H₆⁵⁺ as an even chain of six: a lower bound from the local energy, built term by term

An electron moves around these fixed nuclei, with positions (x, y, z) in bohr:
  1: charge 1 at (0, 0, −10)
  2: charge 1 at (0, 0, −6)
  3: charge 1 at (0, 0, −2)
  4: charge 1 at (0, 0, 2)
  5: charge 1 at (0, 0, 6)
  6: charge 1 at (0, 0, 10)
E is the ground-state energy. In atomic units, without the constant repulsion between the nuclei, H = −∇²/2 + V, where V is the sum over the nuclei of −(charge)/(distance from the nucleus). Write Δ for ∇².
A variational calculation with many Gaussians gives E ≈ −1.3752 (computed). The task is to prove a lower bound without a basis set.

Terms that are alike share a coefficient, and are written as sums:
  Σ is over all the nuclei
  Σ_A is over nuclei 1 and 6
  Σ_B is over nuclei 2 and 5
  Σ_C is over nuclei 3 and 4
  Σ_K is over the pairs (1, 2) and (6, 5), 4.0 apart
  Σ_L is over the pairs (2, 3) and (5, 4), 4.0 apart
  Σ_M is over the pair (3, 4), 4.0 apart
Inside a sum, a is the electron's distance from the first nucleus and b from the second. So |∇a| = 1 and Δa = 2/a, and c = ∇a·∇b is the cosine of the angle between the directions to the two nuclei. Also r² = x² + y² + z².

The local energy of φ = exp(−S) is
  W = Hφ/φ = V + ΔS/2 − |∇S|²/2.
For any state ψ, integration by parts gives ⟨ψ|H − W|ψ⟩ = ∫|∇ψ − ψ∇φ/φ|²/2 ≥ 0, so E ≥ inf W (Barta's inequality). Here S must be finite inside the region. It may have cusps, but no kink across a surface, which would add a delta function to W. W is concave in the coefficients of S, so optimizing them is a convex problem with one constraint for each configuration, and only a few constraints are active. Adding a multiple of f to S changes W at the rate Δf/2 − ∇S·∇f. It can raise the best bound by at most its coefficient times the sum of these rates, weighted by the active constraints' Lagrange multipliers. Limits are for ε → 0⁺. Where W diverges, the constraint is that its leading coefficient is not negative, and the rates are those of that coefficient. The rates use the printed coefficients. Multipliers and optimized values are only computed. The multipliers add up to 1, apart from those where W diverges, and negligible ones are left out. “Proved” means that W ≥ the bound was verified for all configurations by interval arithmetic on boxes, with 1/r as a coordinate far away, and with each pole bounded through its coefficient. Proved bounds are rounded down, and the gaps and their percentages come from the bounds and E as printed.

Start with S = α Σ_A(a) + β Σ_B(a) + γ Σ_C(a), a product of orbitals on all the nuclei. W's poles at the nuclei must not be negative, so α ≥ 1, β ≥ 1 and γ ≥ 1. But far away all the ∇a are parallel, so |∇S|² tends to at least 36, and the best bound is only −18. S needs each cusp only near its own nucleus.

Each new term comes from a scan of simple ones, with additive constants sized from the variational calculation. Every candidate in turn is added, with all the coefficients roughly optimized, and one is picked by how close its bound comes to the computed E, with a penalty for a long formula. The other candidates shown are sampled afterwards, favouring those that gain, but leaving out any that beat it or nearly tie. Pairs of the candidates shown are tried too, though some may be skipped. A pair is kept only if it looks clearly better than those tried that include the term picked and have no tiny coefficient. The search also tries dropping a term that it added earlier, or changing any additive constant in it. These tries are reported only when they are adopted.

Round 1. About 180 candidates are tried for a term δf, including these:
  f = Σ_M(1/(a + b)), Δf = Σ_M(−2/(a(a + b)²) − 2/(b(a + b)²) + 4(1 + c)/(a + b)³).
  f = 1/Σ(a), for which, with m for the sum, ∇m = Σ((1)∇a), Δm = Σ(2/a) and Δf = 2|∇m|²/m³ − Δm/m².
  f = Σ_L(ab/(1 + a + b)), Δf = Σ_L(2a/(b(1 + a + b)) + 2b/(a(1 + a + b)) + 2c/(1 + a + b) − 2a(2 + c)/(1 + a + b)² − 2b(2 + c)/(1 + a + b)² + 4ab(1 + c)/(1 + a + b)³).
  f = ln(Σ_A(exp(−0.8a)) + Σ_B(exp(−0.8a)) + 2 Σ_C(exp(−0.8a))).
  f = Σ_L(ab/(0.5 + a + b)), Δf = Σ_L(2a/(b(0.5 + a + b)) + 2b/(a(0.5 + a + b)) + 2c/(0.5 + a + b) − 2a(2 + c)/(0.5 + a + b)² − 2b(2 + c)/(0.5 + a + b)² + 4ab(1 + c)/(0.5 + a + b)³).
With all the coefficients optimized again:
  f | best δ | bound
  Σ_M(1/(a + b)) | −36 | −3.632
  1/Σ(a) | −2900 | −4.635
  Σ_L(ab/(1 + a + b)) | 2.4 | −2.502
  ln(Σ_A(exp(−0.8a)) + Σ_B(exp(−0.8a)) + 2 Σ_C(exp(−0.8a))) | −1.3 | −1.389
  Σ_L(ab/(0.5 + a + b)) | 2.0 | −2.384
Keep ln(Σ_A(exp(−0.8a)) + Σ_B(exp(−0.8a)) + 2 Σ_C(exp(−0.8a))), so that S = α Σ_A(a) + β Σ_B(a) + γ Σ_C(a) + δ ln(Σ_A(exp(−0.8a)) + Σ_B(exp(−0.8a)) + 2 Σ_C(exp(−0.8a))).
With δ = −1.33, γ = 0, β = 0.067 and α = 0.125, E ≥ −1.3898 is proved, which leaves a gap of 0.015 to the computed E.
At the optimum, the active constraints are:
  (1) (0.93, 0, 1.27), 1.2 from nucleus 4: multiplier 0.8
  (2) (0, 0, 6.43), 0.43 from nucleus 5: multiplier 0.1
  (3) (0.4, 0, 6.4), 0.57 from nucleus 5: multiplier 0.06
  (4) (0, 0, 11.8), 1.8 from nucleus 6: multiplier 0.04

Round 2. About 180 candidates are tried for a term ηf, including these:
  f = Σ_L((a − b)²/(a + b)²), Δf = Σ_L(4(a − b)/(a(a + b)²) − 4(a − b)/(b(a + b)²) + 4(1 − c)/(a + b)² − 4(a − b)²/(a(a + b)³) − 4(a − b)²/(b(a + b)³) + 12(1 + c)(a − b)²/(a + b)⁴).
  f = Σ_L(b/(5 + a)), Δf = Σ_L(2/(b(5 + a)) − 2b/(a(5 + a)²) − 2c/(5 + a)² + 2b/(5 + a)³).
  f = ln(Σ(1/(3 + a))), for which, with m for the sum, ∇m = Σ((−1/(3 + a)²)∇a), Δm = Σ(2/(3 + a)³ − 2/(a(3 + a)²)) and Δf = Δm/m − |∇m|²/m².
  f = Σ_A(a²/(1 + a)), Δf = Σ_A(6/(1 + a) − 6a/(1 + a)² + 2a²/(1 + a)³).
  f = Σ_K(1/(a² + b²)), Δf = Σ_K(−12/(a² + b²)² + 8a²/(a² + b²)³ + 8b²/(a² + b²)³ + 16abc/(a² + b²)³).
  f = Σ_M(ab/(1 + a + b)), Δf = Σ_M(2a/(b(1 + a + b)) + 2b/(a(1 + a + b)) + 2c/(1 + a + b) − 2a(2 + c)/(1 + a + b)² − 2b(2 + c)/(1 + a + b)² + 4ab(1 + c)/(1 + a + b)³).
With all the coefficients optimized again:
  f | rates at (1), (2), (3), (4) | weighted sum | best η | bound
  Σ_L((a − b)²/(a + b)²) | 0.092, −0.49, −0.16, 0.026 | 0.016 | no gain (meaning under about 1% of what is left to gain)
  Σ_L(b/(5 + a)) | 0.019, −0.38, −0.23, −0.042 | −0.038 | −0.16 | −1.3857
  ln(Σ(1/(3 + a))) | 0.015, −0.11, −0.044, 0.15 | 0.0044 | 0.11 | −1.3892
  Σ_A(a²/(1 + a)) | 0.0578, 0.291, 0.204, −2.13 | 0.0024 | no gain
  Σ_K(1/(a² + b²)) | 0.0012, −0.057, −0.036, 0.017 | −0.0062 | −0.56 | −1.3881
  Σ_M(ab/(1 + a + b)) | −0.11, −0.46, −0.34, −0.70 | −0.18 | −0.038 | −1.3861
Keep Σ_L(b/(5 + a)), so that S = α Σ_A(a) + β Σ_B(a) + γ Σ_C(a) + δ ln(Σ_A(exp(−0.8a)) + Σ_B(exp(−0.8a)) + 2 Σ_C(exp(−0.8a))) + η Σ_L(b/(5 + a)).
With η = −0.2, δ = −1.326, γ = 0.025, β = 0.04 and α = 0.13, E ≥ −1.386 is proved, which leaves a gap of 0.011.
At the optimum, the active constraints are:
  (1) (1.06, 0, 2.15), 1.1 from nucleus 4: multiplier 0.895
  (2) (0, 0, 0.5), 1.5 from nucleus 4: multiplier 0.1
  (3) (0, 0, 11.8), 1.8 from nucleus 6: multiplier 0.003
  (4) (0.5, 0, 6.1), 0.51 from nucleus 5: multiplier 0.002
  (5) (ε, 0, 2), on nucleus 4: εW → γ − 0.753δ + 0.111η − 1 (to three digits), multiplier 0.13

Round 3. About 170 candidates are tried for a term ζf, including these:
  f = z²/(0.5 + r²)², Δf = 2/(0.5 + r²)² − 28z²/(0.5 + r²)³ + 24r²z²/(0.5 + r²)⁴.
  f = Σ_C(ln(0.5 + a²)), Δf = Σ_C(6/(0.5 + a²) − 4a²/(0.5 + a²)²).
  f = Σ_B(ln(1 + a)), Δf = Σ_B(2/(a(1 + a)) − 1/(1 + a)²).
  f = Σ_C(ln(2 + a²)), Δf = Σ_C(6/(2 + a²) − 4a²/(2 + a²)²).
  f = Σ_A(ln(1 + a)), Δf = Σ_A(2/(a(1 + a)) − 1/(1 + a)²).
  f = Σ_M(1/(a + b)).
With all the coefficients optimized again:
  f | rates at (1), (2), (3), (4), (5) | weighted sum | best ζ | bound
  z²/(0.5 + r²)² | 0.060, −3.9, 0.0017, 0.0029, 0 | −0.34 | no gain
  Σ_C(ln(0.5 + a²)) | −0.49, 0.53, −0.49, −0.20, 0 | −0.39 | −0.0056 | −1.3849
  Σ_B(ln(1 + a)) | −0.016, 0.020, −0.27, 0.38, 0 | −0.012 | −0.039 | −1.3854
  Σ_C(ln(2 + a²)) | −0.093, 0.60, −0.48, −0.18, 0 | −0.025 | no gain
  Σ_A(ln(1 + a)) | −0.0045, 0.0067, −0.44, 0.046, 0 | −0.0046 | −0.16 | −1.3852
  Σ_M(1/(a + b)) | 0.028, −0.067, 0.0052, 0.0047, −0.063 | 0.010 | 0.021 | −1.3856
Keep Σ_C(ln(0.5 + a²)), so that S = α Σ_A(a) + β Σ_B(a) + γ Σ_C(a) + δ ln(Σ_A(exp(−0.8a)) + Σ_B(exp(−0.8a)) + 2 Σ_C(exp(−0.8a))) + η Σ_L(b/(5 + a)) + ζ Σ_C(ln(0.5 + a²)).
With ζ = −0.006, η = −0.2, δ = −1.33, γ = 0.029, β = 0.04 and α = 0.125, E ≥ −1.3852 is proved, which leaves a gap of 0.010.
At the optimum, the active constraints are:
  (1) (0, 0, 0.4), 1.6 from nucleus 4: multiplier 0.34
  (2) (1, 0, 2.5), 1.1 from nucleus 4: multiplier 0.29
  (3) (0.8, 0, 6.2), 0.82 from nucleus 5: multiplier 0.25
  (4) (0.56, 0, 2.16), 0.58 from nucleus 4: multiplier 0.08
  (5) (0, 0, 11.8), 1.8 from nucleus 6: multiplier 0.04

Round 4. About 170 candidates are tried for a term κf, including these:
  f = Σ_M(ab/(a + b)), Δf = Σ_M(2a/(b(a + b)) + 2b/(a(a + b)) + 2c/(a + b) − 2a(2 + c)/(a + b)² − 2b(2 + c)/(a + b)² + 4ab(1 + c)/(a + b)³).
  f = ln(Σ(1/(0.5 + a))), for which, with m for the sum, ∇m = Σ((−1/(0.5 + a)²)∇a), Δm = Σ(2/(0.5 + a)³ − 2/(a(0.5 + a)²)) and Δf = Δm/m − |∇m|²/m².
  f = Σ_A(a²/(1 + a)).
  f = z²/(5 + r²)², Δf = 2/(5 + r²)² − 28z²/(5 + r²)³ + 24r²z²/(5 + r²)⁴.
  f = Σ_M(ln(a² + b²)), Δf = Σ_M(12/(a² + b²) − 4a²/(a² + b²)² − 4b²/(a² + b²)² − 8abc/(a² + b²)²).
With all the coefficients optimized again:
  f | rates at (1), (2), (3), (4), (5) | weighted sum | best κ | bound
  Σ_M(ab/(a + b)) | −0.023, −0.18, −0.16, 0.39, −0.70 | −0.097 | −0.035 | −1.3833
  ln(Σ(1/(0.5 + a))) | −0.0080, 0.17, 0.16, −0.013, 0.33 | 0.099 | 0.010 | −1.3843
  Σ_A(a²/(1 + a)) | 0.20, 0.014, 0.056, 0.094, −2.1 | 0.0096 | 0.16 | −1.3843
  z²/(5 + r²)² | 0.031, −0.0040, 0.0019, −0.018, 0.0015 | 0.0085 | 0.088 | −1.3846
  Σ_M(ln(a² + b²)) | 0.77, −0.20, −0.10, −0.055, −0.23 | 0.17 | 0.0094 | −1.3840
Keep Σ_M(ab/(a + b)), so that S = α Σ_A(a) + β Σ_B(a) + γ Σ_C(a) + δ ln(Σ_A(exp(−0.8a)) + Σ_B(exp(−0.8a)) + 2 Σ_C(exp(−0.8a))) + η Σ_L(b/(5 + a)) + ζ Σ_C(ln(0.5 + a²)) + κ Σ_M(ab/(a + b)).
With κ = −0.04, ζ = −0.01, η = 0, δ = −1.37, γ = 0.015, β = 0.03 and α = 0.142, E ≥ −1.3836 is proved, which leaves a gap of 0.0084.

Round 5. The term Σ_L(b/(5 + a)) now adds little, as the others alone can reach −1.3833.
Drop it, so that S = α Σ_A(a) + β Σ_B(a) + γ Σ_C(a) + δ ln(Σ_A(exp(−0.8a)) + Σ_B(exp(−0.8a)) + 2 Σ_C(exp(−0.8a))) + ζ Σ_C(ln(0.5 + a²)) + κ Σ_M(ab/(a + b)).
With κ = −0.04, ζ = −0.01, δ = −1.37, γ = 0.014, β = 0.03 and α = 0.149, E ≥ −1.3837 is proved, which leaves a gap of 0.0085.
At the optimum, the active constraints are:
  (1) (1.44, 0, 2.54), 1.5 from nucleus 4: multiplier 0.63
  (2) (0.5, 0, 0.4), 1.7 from nucleus 4: multiplier 0.23
  (3) (0.34, 0, 2), 0.34 from nucleus 4: multiplier 0.14
  (4) (ε, 0, 6), on nucleus 5: εW → β − 0.711δ − 1 (to three digits), multiplier 0.015

Round 6. About 160 candidates are tried for a term ηf, including these:
  f = ln(Σ_A(exp(−0.5a)) + Σ_B(exp(−0.5a)) + 0.7 Σ_C(exp(−0.5a))).
  f = ln(Σ(exp(−a))), for which, with m for the sum, ∇m = Σ((−exp(−a))∇a), Δm = Σ((1 − 2/a) exp(−a)) and Δf = Δm/m − |∇m|²/m².
  f = 1/Σ(1/(0.5 + a)), for which, with m for the sum, ∇m = Σ((−1/(0.5 + a)²)∇a), Δm = Σ(2/(0.5 + a)³ − 2/(a(0.5 + a)²)) and Δf = 2|∇m|²/m³ − Δm/m².
  f = ln(Σ_A(exp(−0.8a)) + 0.5 Σ_B(exp(−0.8a)) + Σ_C(exp(−0.8a))).
  f = Σ_B(ln(5 + a)), Δf = Σ_B(2/(a(5 + a)) − 1/(5 + a)²).
  f = Σ_L(ln(2 + (a − b)²)), Δf = Σ_L(4(a − b)/(a(2 + (a − b)²)) − 4(a − b)/(b(2 + (a − b)²)) + 4(1 − c)/(2 + (a − b)²) + 8(a − b)²(c − 1)/(2 + (a − b)²)²).
The rates are left out, because not all their weighted sums are reliable.
With all the coefficients optimized again:
  f | best η | bound
  ln(Σ_A(exp(−0.5a)) + Σ_B(exp(−0.5a)) + 0.7 Σ_C(exp(−0.5a))) | no gain
  ln(Σ(exp(−a))) | 0.0086 | −1.3832
  1/Σ(1/(0.5 + a)) | no gain
  ln(Σ_A(exp(−0.8a)) + 0.5 Σ_B(exp(−0.8a)) + Σ_C(exp(−0.8a))) | 1.1 | −1.3826
  Σ_B(ln(5 + a)) | no gain
  Σ_L(ln(2 + (a − b)²)) | −0.0045 | −1.3832
Keep ln(Σ_A(exp(−0.8a)) + 0.5 Σ_B(exp(−0.8a)) + Σ_C(exp(−0.8a))), so that S = α Σ_A(a) + β Σ_B(a) + γ Σ_C(a) + δ ln(Σ_A(exp(−0.8a)) + Σ_B(exp(−0.8a)) + 2 Σ_C(exp(−0.8a))) + ζ Σ_C(ln(0.5 + a²)) + κ Σ_M(ab/(a + b)) + η ln(Σ_A(exp(−0.8a)) + 0.5 Σ_B(exp(−0.8a)) + Σ_C(exp(−0.8a))).
With η = 1, κ = −0.03, ζ = −0.007, δ = −2.351, γ = 0.015, β = 0.024 and α = 0.155, E ≥ −1.3828 is proved, which leaves a gap of 0.0076.
At the optimum, the active constraints are:
  (1) (1.3, 0, 2.7), 1.5 from nucleus 4: multiplier 0.612
  (2) (0, 0, 0.3), 1.7 from nucleus 4: multiplier 0.26
  (3) (0.3, 0, 2), 0.30 from nucleus 4: multiplier 0.1
  (4) (0, 0, 12), 2.0 from nucleus 6: multiplier 0.02
  (5) (1.6, 0, 7.1), 1.9 from nucleus 5: multiplier 0.008

Round 7. About 160 candidates are tried for a term νf, including these:
  f = Σ_M(ln(5 + (a − b)²)), Δf = Σ_M(4(a − b)/(a(5 + (a − b)²)) − 4(a − b)/(b(5 + (a − b)²)) + 4(1 − c)/(5 + (a − b)²) + 8(a − b)²(c − 1)/(5 + (a − b)²)²).
  f = ln(Σ(1/(3 + a)⁴)), for which, with m for the sum, ∇m = Σ((−4/(3 + a)⁵)∇a), Δm = Σ(20/(3 + a)⁶ − 8/(a(3 + a)⁵)) and Δf = Δm/m − |∇m|²/m².
  f = ln(Σ(1/(3 + a²))), for which, with m for the sum, ∇m = Σ((−2a/(3 + a²)²)∇a), Δm = Σ(8a²/(3 + a²)³ − 6/(3 + a²)²) and Δf = Δm/m − |∇m|²/m².
  f = ln(Σ_A(exp(−1.2a)) + 2 Σ_B(exp(−1.2a)) + Σ_C(exp(−1.2a))).
With all the coefficients optimized again:
  f | rates at (1), (2), (3), (4), (5) | weighted sum | best ν | bound
  Σ_M(ln(5 + (a − b)²)) | −0.063, 0.72, −0.91, −0.011, 0.0066 | 0.057 | no gain
  ln(Σ(1/(3 + a)⁴)) | 0.39, 0.018, −2.3, 0.81, 0.44 | 0.033 | 0.012 | −1.3824
  ln(Σ(1/(3 + a²))) | 0.15, −0.079, −0.51, 0.52, 0.24 | 0.033 | 0.055 | −1.3814
  ln(Σ_A(exp(−1.2a)) + 2 Σ_B(exp(−1.2a)) + Σ_C(exp(−1.2a))) | 0.49, 0.099, −2.7, 1.1, 0.67 | 0.083 | 0.020 | −1.3820
Keep ln(Σ(1/(3 + a²))), so that S = α Σ_A(a) + β Σ_B(a) + γ Σ_C(a) + δ ln(Σ_A(exp(−0.8a)) + Σ_B(exp(−0.8a)) + 2 Σ_C(exp(−0.8a))) + ζ Σ_C(ln(0.5 + a²)) + κ Σ_M(ab/(a + b)) + η ln(Σ_A(exp(−0.8a)) + 0.5 Σ_B(exp(−0.8a)) + Σ_C(exp(−0.8a))) + ν ln(Σ(1/(3 + a²))).
With ν = 0.05, η = 1, κ = −0.08, ζ = −0.004, δ = −2.417, γ = 0.0131, β = 0.024 and α = 0.16, E ≥ −1.3816 is proved, which leaves a gap of 0.0064.
At the optimum, the active constraints are:
  (1) (1.3, 0, 2.2), 1.3 from nucleus 4: multiplier 0.46
  (2) (1.122, 0, 0.81), 1.6 from nucleus 4: multiplier 0.26
  (3) (0.45, 0, 2.08), 0.46 from nucleus 4: multiplier 0.22
  (4) (0, 0, 4.9), 1.1 from nucleus 5: multiplier 0.03
  (5) (2, 0, 6.8), 2.2 from nucleus 5: multiplier 0.03
  (6) (ε, 0, 2), on nucleus 4: εW → γ − 0.753δ + κ − 0.752η − 1 (to three digits), multiplier 0.0038

Round 8. About 160 candidates are tried for a term τf, including these:
  f = Σ_K(ab/(0.5 + a + b)), Δf = Σ_K(2a/(b(0.5 + a + b)) + 2b/(a(0.5 + a + b)) + 2c/(0.5 + a + b) − 2a(2 + c)/(0.5 + a + b)² − 2b(2 + c)/(0.5 + a + b)² + 4ab(1 + c)/(0.5 + a + b)³).
  f = ln(Σ(1/(1 + a²))), for which, with m for the sum, ∇m = Σ((−2a/(1 + a²)²)∇a), Δm = Σ(8a²/(1 + a²)³ − 6/(1 + a²)²) and Δf = Δm/m − |∇m|²/m².
  f = Σ_B(ln(0.5 + a)), Δf = Σ_B(2/(a(0.5 + a)) − 1/(0.5 + a)²).
  f = z²/(5 + r²), Δf = 2/(5 + r²) − 14z²/(5 + r²)² + 8r²z²/(5 + r²)³.
  f = ln(Σ(1/(5 + a)⁴)), for which, with m for the sum, ∇m = Σ((−4/(5 + a)⁵)∇a), Δm = Σ(20/(5 + a)⁶ − 8/(a(5 + a)⁵)) and Δf = Δm/m − |∇m|²/m².
  f = ln(Σ(1/(3 + a)⁴)).
  f = Σ_L(ln(2 + (a − b)²)).
The rates are left out, because not all their weighted sums are reliable.
With all the coefficients optimized again:
  f | best τ | bound
  Σ_K(ab/(0.5 + a + b)) | −0.22 | −1.3809
  ln(Σ(1/(1 + a²))) | no gain
  Σ_B(ln(0.5 + a)) | −0.058 | −1.3809
  z²/(5 + r²) | −0.075 | −1.3806
  ln(Σ(1/(5 + a)⁴)) | 0.043 | −1.3809
  ln(Σ(1/(3 + a)⁴)) | 0.051 | −1.3803
  Σ_L(ln(2 + (a − b)²)) | no gain
Keep ln(Σ(1/(3 + a)⁴)), so that S = α Σ_A(a) + β Σ_B(a) + γ Σ_C(a) + δ ln(Σ_A(exp(−0.8a)) + Σ_B(exp(−0.8a)) + 2 Σ_C(exp(−0.8a))) + ζ Σ_C(ln(0.5 + a²)) + κ Σ_M(ab/(a + b)) + η ln(Σ_A(exp(−0.8a)) + 0.5 Σ_B(exp(−0.8a)) + Σ_C(exp(−0.8a))) + ν ln(Σ(1/(3 + a²))) + τ ln(Σ(1/(3 + a)⁴)).
With τ = 0.05, ν = 0.09, η = 0.9, κ = −0.06, ζ = −0.002, δ = −2.3766, γ = 0.0101, β = 0.031 and α = 0.152, E ≥ −1.3806 is proved, which leaves a gap of 0.0054.

In all, S = 0.152 Σ_A(a) + 0.031 Σ_B(a) + 0.0101 Σ_C(a) − 2.3766 ln(Σ_A(exp(−0.8a)) + Σ_B(exp(−0.8a)) + 2 Σ_C(exp(−0.8a))) − 0.002 Σ_C(ln(0.5 + a²)) − 0.06 Σ_M(ab/(a + b)) + 0.9 ln(Σ_A(exp(−0.8a)) + 0.5 Σ_B(exp(−0.8a)) + Σ_C(exp(−0.8a))) + 0.09 ln(Σ(1/(3 + a²))) + 0.05 ln(Σ(1/(3 + a)⁴))
gives E ≥ −1.3806. The gap is 0.39% of the binding energy, −E.